Borromean windows of AAABC and its parts, in Yukawa wells

Particles move in the three-dimensional continuum at zero total momentum, with H = Σkᵢpᵢ² + gΣxᵢⱼ v(rᵢⱼ), p = −i∇ and v(r) = −exp(−r)/r. Here k = ħ²/2m is 1 for A, 1/10 for B and 1/5 for C, and x is 0.91 for AA, 1 for AB, 1.1 for AC and 0.14 for BC. Like particles are bosons. For AAA, AAB, AAC, ABC, AAAB, AAAC, AABC and AAABC, numbered as written, bound the critical g above which H has negative spectrum. Which can be bound while none of their parts is?

Bounds are rounded outwards (lower ones down, upper ones up), which can only narrow a proved window. The table's ratios come from the printed bounds, and are also rounded outwards.

Counting nodes at zero energy shows that p² + gv first binds at g₀ ∈ [1.6798, 1.6799]. So a pair binds at g₀(kᵢ + kⱼ)/x, which is in [3.691, 3.693] for AA, [1.847, 1.848] for AB, [1.832, 1.833] for AC and [3.599, 3.600] for BC.
If the kinetic energy T is at least Σaᵢⱼpᵢⱼ², with each pᵢⱼ conjugate to rᵢⱼ, then H ≥ 0 for g ≤ g₀ min(a/x). The naive shares (kᵢ + kⱼ)/(number of bodies − 1) drop each pair's overall motion, and Hall and Post's (kᵢ + kⱼ)(mᵢ + mⱼ)/Σm do not. Better still, take a simplex with squared edges Dᵢⱼ, put (Dⱼₗ − Dᵢₗ)/2Dᵢⱼ of each spectator's pₗ into pᵢⱼ, match T whenever pᵢ = −pⱼ and the rest vanish, and tune D until a is nearly proportional to x. Shares and their equations are exact rationals, used unrounded, and decimals of a/x are rounded down. In the other direction, a trial state has negative energy above g = ⟨T⟩/⟨−Σxv⟩.

AAA. For AA, the naive a/x = 1.098 gives 1.844, and Hall and Post's 1.465 gives 2.460. A Gaussian with ⟨r²⟩ ≈ 4.05 has ⟨T⟩ ≤ 2.224 and ⟨Σxv⟩ ≤ −0.5599, so its energy is negative from g = 3.973.

AAB. For AA and AB, the naive a/x = (1.098, 11/20) gives 0.923, and Hall and Post's (0.3663, 1.008) gives only 0.615. Edges D₁₂ = 48 and D₁₃ = 29 give p₁₂ = (p₁ − p₂)/2 and p₁₃ = (p₁ − p₃)/2 − (19/58)p₂. Matching needs
a₁₂ + 1.3698 a₁₃ ≈ 2
(1/4) a₁₂ + 1.0297 a₁₃ ≈ 1.1
so T ≈ 0.8042 p₁₂² + 0.8730 (p₁₃² + p₂₃²). Now a/x ≥ (0.8836, 0.8730), and nothing binds up to 1.466. A Gaussian with ⟨r²⟩ ≈ (5.96, 3.63) has ⟨T⟩ ≤ 1.386 and ⟨Σxv⟩ ≤ −0.5819, so its energy is negative from g = 2.382.

AAC. For AA and AC, the naive a/x = (1.098, 6/11) gives 0.916, and Hall and Post's (0.6279, 0.9350) gives 1.054. Edges D₁₂ = 19 and D₁₃ = 12 give p₁₂ = (p₁ − p₂)/2 and p₁₃ = (p₁ − p₃)/2 − (7/24)p₂. Matching needs
a₁₂ + 1.2535 a₁₃ ≈ 2
(1/4) a₁₂ + 1.0434 a₁₃ ≈ 1.2
so T ≈ 0.7981 p₁₂² + 0.9589 (p₁₃² + p₂₃²). Now a/x ≥ (0.8770, 0.8716), and nothing binds up to 1.464. A Gaussian with ⟨r²⟩ ≈ (5.78, 3.68) has ⟨T⟩ ≤ 1.483 and ⟨Σxv⟩ ≤ −0.6250, so its energy is negative from g = 2.373.

ABC. For AB, AC and BC, the naive a/x = (11/20, 6/11, 15/14) gives 0.916, and Hall and Post's (0.7562, 9/22, 2.008) gives only 0.687. Edges D₁₂ = 29, D₁₃ = 31 and D₂₃ = 21 give p₁₂ = (p₁ − p₂)/2 − (5/29)p₃, p₁₃ = (p₁ − p₃)/2 − (4/31)p₂ and p₂₃ = (p₂ − p₃)/2 + (1/21)p₁. Matching needs
a₁₂ + 0.3957 a₁₃ + 0.2046 a₂₃ ≈ 1.1
0.4521 a₁₂ + a₁₃ + 0.2999 a₂₃ ≈ 1.2
0.1073 a₁₂ + 0.1376 a₁₃ + a₂₃ ≈ 0.3
so T ≈ 0.7504 p₁₂² + 0.8291 p₁₃² + 0.1054 p₂₃². Now a/x ≥ (0.7503, 0.7537, 0.7526), and nothing binds up to 1.260. A Gaussian with ⟨r²⟩ ≈ (4.03, 4.30, 2.95) has ⟨T⟩ ≤ 0.9330 and ⟨Σxv⟩ ≤ −0.4572, so its energy is negative from g = 2.041.

AAAB. For AA and AB, the naive a/x = (0.7326, 11/30) gives 0.615, and Hall and Post's (0.3381, 0.9307) gives only 0.567. Edges D₁₂ = 88 and D₁₄ = 53 give p₁₂ = (p₁ − p₂)/2 and p₁₄ = (p₁ − p₄)/2 − (35/106)(p₂ + p₃). Matching needs
(3/2) a₁₂ + 1.3784 a₁₄ ≈ 2
(1/2) a₁₂ + 1.0577 a₁₄ ≈ 1.1
so T ≈ 0.6676 (p₁₂² + p₁₃² + p₂₃²) + 0.7244 (p₁₄² + p₂₄² + p₃₄²). Now a/x ≥ (0.7336, 0.7243), and nothing binds up to 1.216. A Gaussian with ⟨r²⟩ ≈ (5.57, 3.38) has ⟨T⟩ ≤ 2.256 and ⟨Σxv⟩ ≤ −1.138, so its energy is negative from g = 1.983.

AAAC. For AA and AC, the naive a/x = (0.7326, 4/11) gives 0.610, and Hall and Post's (0.5494, 9/11) gives 0.922. Edges D₁₂ = 46 and D₁₄ = 29 give p₁₂ = (p₁ − p₂)/2 and p₁₄ = (p₁ − p₄)/2 − (17/58)(p₂ + p₃). Matching needs
(3/2) a₁₂ + 1.2580 a₁₄ ≈ 2
(1/2) a₁₂ + 1.0856 a₁₄ ≈ 1.2
so T ≈ 0.6620 (p₁₂² + p₁₃² + p₂₃²) + 0.8005 (p₁₄² + p₂₄² + p₃₄²). Now a/x ≥ (0.7274, 0.7277), and nothing binds up to 1.221. A Gaussian with ⟨r²⟩ ≈ (5.43, 3.46) has ⟨T⟩ ≤ 2.386 and ⟨Σxv⟩ ≤ −1.205, so its energy is negative from g = 1.981.

AABC. For AA, AB, AC and BC, the naive a/x = (0.7326, 11/30, 4/11, 5/7) gives 0.610, and Hall and Post's (0.2585, 0.7117, 0.3850, 1.890) gives only 0.434. Edges D₁₂ = 164, D₁₃ = 105, D₁₄ = 112 and D₃₄ = 63 give p₁₂ = (p₁ − p₂)/2, p₁₃ = (p₁ − p₃)/2 − (59/210)p₂ − (7/30)p₄, p₁₄ = (p₁ − p₄)/2 − (13/56)p₂ − (3/16)p₃ and p₃₄ = (p₃ − p₄)/2 + (1/18)(p₁ + p₂). Matching needs
a₁₂ + 1.2198 a₁₃ + 1.0721 a₁₄ ≈ 2
(1/4) a₁₂ + 1.0480 a₁₃ + 0.4746 a₁₄ + (16/81) a₃₄ ≈ 1.1
(1/4) a₁₂ + 0.5400 a₁₃ + 1.0717 a₁₄ + (25/81) a₃₄ ≈ 1.2
0.1422 a₁₃ + 0.1953 a₁₄ + a₃₄ ≈ 0.3
so T ≈ 0.5571 p₁₂² + 0.6006 (p₁₃² + p₂₃²) + 0.6625 (p₁₄² + p₂₄²) + 0.08518 p₃₄². Now a/x ≥ (0.6122, 0.6006, 0.6023, 0.6084), and nothing binds up to 1.008. A Gaussian with ⟨r²⟩ ≈ (5.91, 3.82, 4.07, 2.34) has ⟨T⟩ ≤ 1.735 and ⟨Σxv⟩ ≤ −1.058, so its energy is negative from g = 1.640.

AAABC. For AA, AB, AC and BC, the naive a/x = (0.5494, 11/40, 3/11, 15/28) gives 0.458, and Hall and Post's (0.2442, 0.6722, 4/11, 25/14) gives only 0.410. Edges D₁₂ = 223, D₁₄ = 140, D₁₅ = 149 and D₄₅ = 76 give p₁₂ = (p₁ − p₂)/2, p₁₄ = (p₁ − p₄)/2 − (83/280)(p₂ + p₃) − (73/280)p₅, p₁₅ = (p₁ − p₅)/2 − (37/149)(p₂ + p₃) − (32/149)p₄ and p₄₅ = (p₄ − p₅)/2 + (9/152)(p₁ + p₂ + p₃). Matching needs
(3/2) a₁₂ + 1.2686 a₁₄ + 1.1200 a₁₅ ≈ 2
(1/2) a₁₂ + 1.0829 a₁₄ + 0.5131 a₁₅ + 0.1943 a₄₅ ≈ 1.1
(1/2) a₁₂ + 0.5812 a₁₄ + 1.1267 a₁₅ + 0.3127 a₄₅ ≈ 1.2
0.1718 a₁₄ + 0.2441 a₁₅ + a₄₅ ≈ 0.3
so T ≈ 0.4729 (p₁₂² + p₁₃² + p₂₃²) + 0.5145 (p₁₄² + p₂₄² + p₃₄²) + 0.5697 (p₁₅² + p₂₅² + p₃₅²) + 0.07258 p₄₅². Now a/x ≥ (0.5196, 0.5145, 0.5178, 0.5184), and nothing binds up to 0.864. A Gaussian with ⟨r²⟩ ≈ (5.75, 3.64, 3.88, 2.03) has ⟨T⟩ ≤ 2.583 and ⟨Σxv⟩ ≤ −1.835, so its energy is negative from g = 1.408.

Sums of correlated Gaussians (their number and time in brackets) give upper bounds. The last column is the critical g relative to the g at which one of the cluster's pairs first binds, so it is at most 1.
cluster | critical g ≥ | ≤, small basis | ≤, large basis | ratio
AAA | 2.460 | 3.002 (8, 0.2 s) | 2.989 (32, 3.0 s) | [0.666, 0.810]
AAB | 1.466 | 1.765 (8, 0.1 s) | 1.738 (32, 1.3 s) | [0.793, 0.941]
AAC | 1.464 | 1.756 (8, 0.1 s) | 1.729 (32, 1.2 s) | [0.798, 0.944]
ABC | 1.260 | 1.563 (8, 0.08 s) | 1.535 (32, 0.7 s) | [0.687, 0.838]
AAAB | 1.216 | 1.591 (6, 0.3 s) | 1.563 (28, 5.7 s) | [0.658, 0.847]
AAAC | 1.221 | 1.589 (6, 0.3 s) | 1.560 (28, 5.4 s) | [0.666, 0.852]
AABC | 1.008 | 1.330 (10, 0.2 s) | 1.310 (48, 3.6 s) | [0.549, 0.716]
AAABC | 0.864 | 1.188 (6, 0.5 s) | 1.164 (28, 9.0 s) | [0.471, 0.636]
AAA is bound with no bound part for 2.989 < g ≤ 3.691. AAB is bound with no bound part for 1.738 < g ≤ 1.847. AAC is bound with no bound part for 1.729 < g ≤ 1.832. ABC is bound with no bound part for 1.535 < g ≤ 1.832. AAAB has negative spectrum before any pair does, but AAB is only excluded up to 1.466, so which of them binds first is undecided. AAAC has negative spectrum before any pair does, but AAC is only excluded up to 1.464, so which of them binds first is undecided. AABC has negative spectrum before any pair does, but ABC is only excluded up to 1.260, so which of them binds first is undecided. AAABC has negative spectrum before any pair does, but AABC is only excluded up to 1.008, so which of them binds first is undecided.